Quantum bond vibrations in a C₁₈H₁₄⁺ skeleton with two seven-membered rings and one eight-membered ring

In a Su–Schrieffer–Heeger model without Coulomb terms, 17 π electrons in all, each of spin ½, move on 18 carbon atoms, bonded along 1–2–3–4–5–6–7–1, 4–13–12–11–10–9–8–5, 10–18–17–16–15–14–11. The one-electron matrix h has −t on each of the 20 bonds, and each t is the coordinate of its own untruncated oscillator, with the potential (t − 1)²/κ and the quantum ω. In units of an unstrained bond's hopping, κ = 0.6 and ω = 0.2. Enclose the ground energy E, counted from the free oscillators' zero-point energy.

Bounds are rounded outwards (lower ones down, upper ones up), and both terms of a bond's energy are rounded so as to lower it. The tables' gaps come from the printed numbers.

At t = 1, det(x + h) = x(x − 1)(x + 1)(x + 2)(x² − x − 1)²(x² − 2)(x² + x − 3)(x³ − 4x − 1)(x³ − x² − 4x + 2). The occupied Hückel levels are −2.343, −2.115, −1.618, −1.618, −1.414, −1.303, −1.000, −0.471, 0, the last singly, which before rounding give −23.763. A Lewis structure that doubles 1–7, 2–3, 4–13, 5–6, 8–9, 10–18, 11–12, 14–15, at t = 1.6, gives E ≤ −8·2.6 = −20.8.

At any geometry the electrons' energy is at least −tr|X| − μ, with X = h − μ, and tr|X| ≤ tr(A + XA⁻¹X)/2 for every matrix A > 0. That is quadratic in the t's, so H lies above a set of softened harmonic oscillators. For μ = 0 and a diagonal A, each atom adds −A/2. A bond gains −ct², with c the mean of 1/A on its two atoms, and its ground energy is −c/(1 − κc) + (ω/2)(√(1 − κc) − 1).
A = 2.1, as in McClelland's bound, gives E ≥ −18·1.05 − 20(0.6667 + 0.0155) = −32.544. Better, take A = 2 on the 14 atoms with two bonds and 2.4 on the four atoms with three bonds:
ten bonds of type 2–2: c = 1/2, 1 − κc = 7/10, energy −0.7143 − 0.0164
eight bonds of type 2–3: c = 11/24, 1 − κc = 29/40, energy −0.6322 − 0.0149
two bonds of type 3–3: c = 5/12, 1 − κc = 3/4, energy −0.5556 − 0.0134
So E ≥ −(14·2 + 4·2.4)/2 − 10·0.7307 − 8·0.6471 − 2·0.569 = −32.4218.

From above, relaxing the bonds to t = 1 + κp, with p the bond order, moves the levels to −3.13, −2.84, −2.24, −2.22, −1.88, −1.80, −1.41, −0.71, 0.04, at an elastic cost of 4.335. From the unrounded levels, that determinant gives E ≤ −28.086, and mixing in states with one phonon and one electron–hole pair gives E ≤ −28.212 (30 ms). The tables give upper minus lower bound relative to the upper bound's gain over Hückel, here 4.449. The choice A = |X|, with μ at the Fermi level, makes the inequality exact at one geometry, but here μ lies on the half-filled level, so |X| is singular. The first two rows are worked above, and the last bound is a separate certificate with a full matrix A.
A | E ≥ | gap
a number | −32.544 | 97%
by number of bonds | −32.4218 | 95%
optimized (30 ms) | −28.856 | 14%

The optimized A leaves frequencies of 0.56 to 0.86 times ω. Against the determinant it loses 0.770, 26% of that in the potential's minimum and 74% in zero-point energy, while the phonon admixture gains 0.126. Uncertified:
bonds | relaxed t | mean t in the lower bound
1–2, 1–7, 15–16, 16–17 | 1.38 | 1.37
2–3, 6–7, 14–15, 17–18 | 1.38 | 1.38
3–4, 5–6, 10–18, 11–14 | 1.37 | 1.36
4–5, 10–11 | 1.25 | 1.27
4–13, 5–8, 9–10, 11–12 | 1.29 | 1.28
8–9, 12–13 | 1.45 | 1.45

one change | range of relaxed t | E ≥, optimized A | E ≤ | gap
ω = 0.03 | as above | −28.299 | −28.108 | 4.4%
ω = 0.3 | as above | −29.132 | −28.263 | 19%
ω = 0.5 | as above | −29.637 | −28.352 | 28%
ω = 1 | as above | −30.768 | −28.524 | 47%
κ = 0.1 | 1.04 to 1.07 | −24.686 | −24.509 | 24%
κ = 0.2 | 1.09 to 1.15 | −25.540 | −25.253 | 19%
κ = 0.3 | 1.13 to 1.22 | −26.380 | −25.994 | 17%
κ = 1.2 | 1.47 to 2.01 | −33.738 | −32.630 | 12%
κ = 1.5 | 1.50 to 2.32 | −36.178 | −34.855 | 12%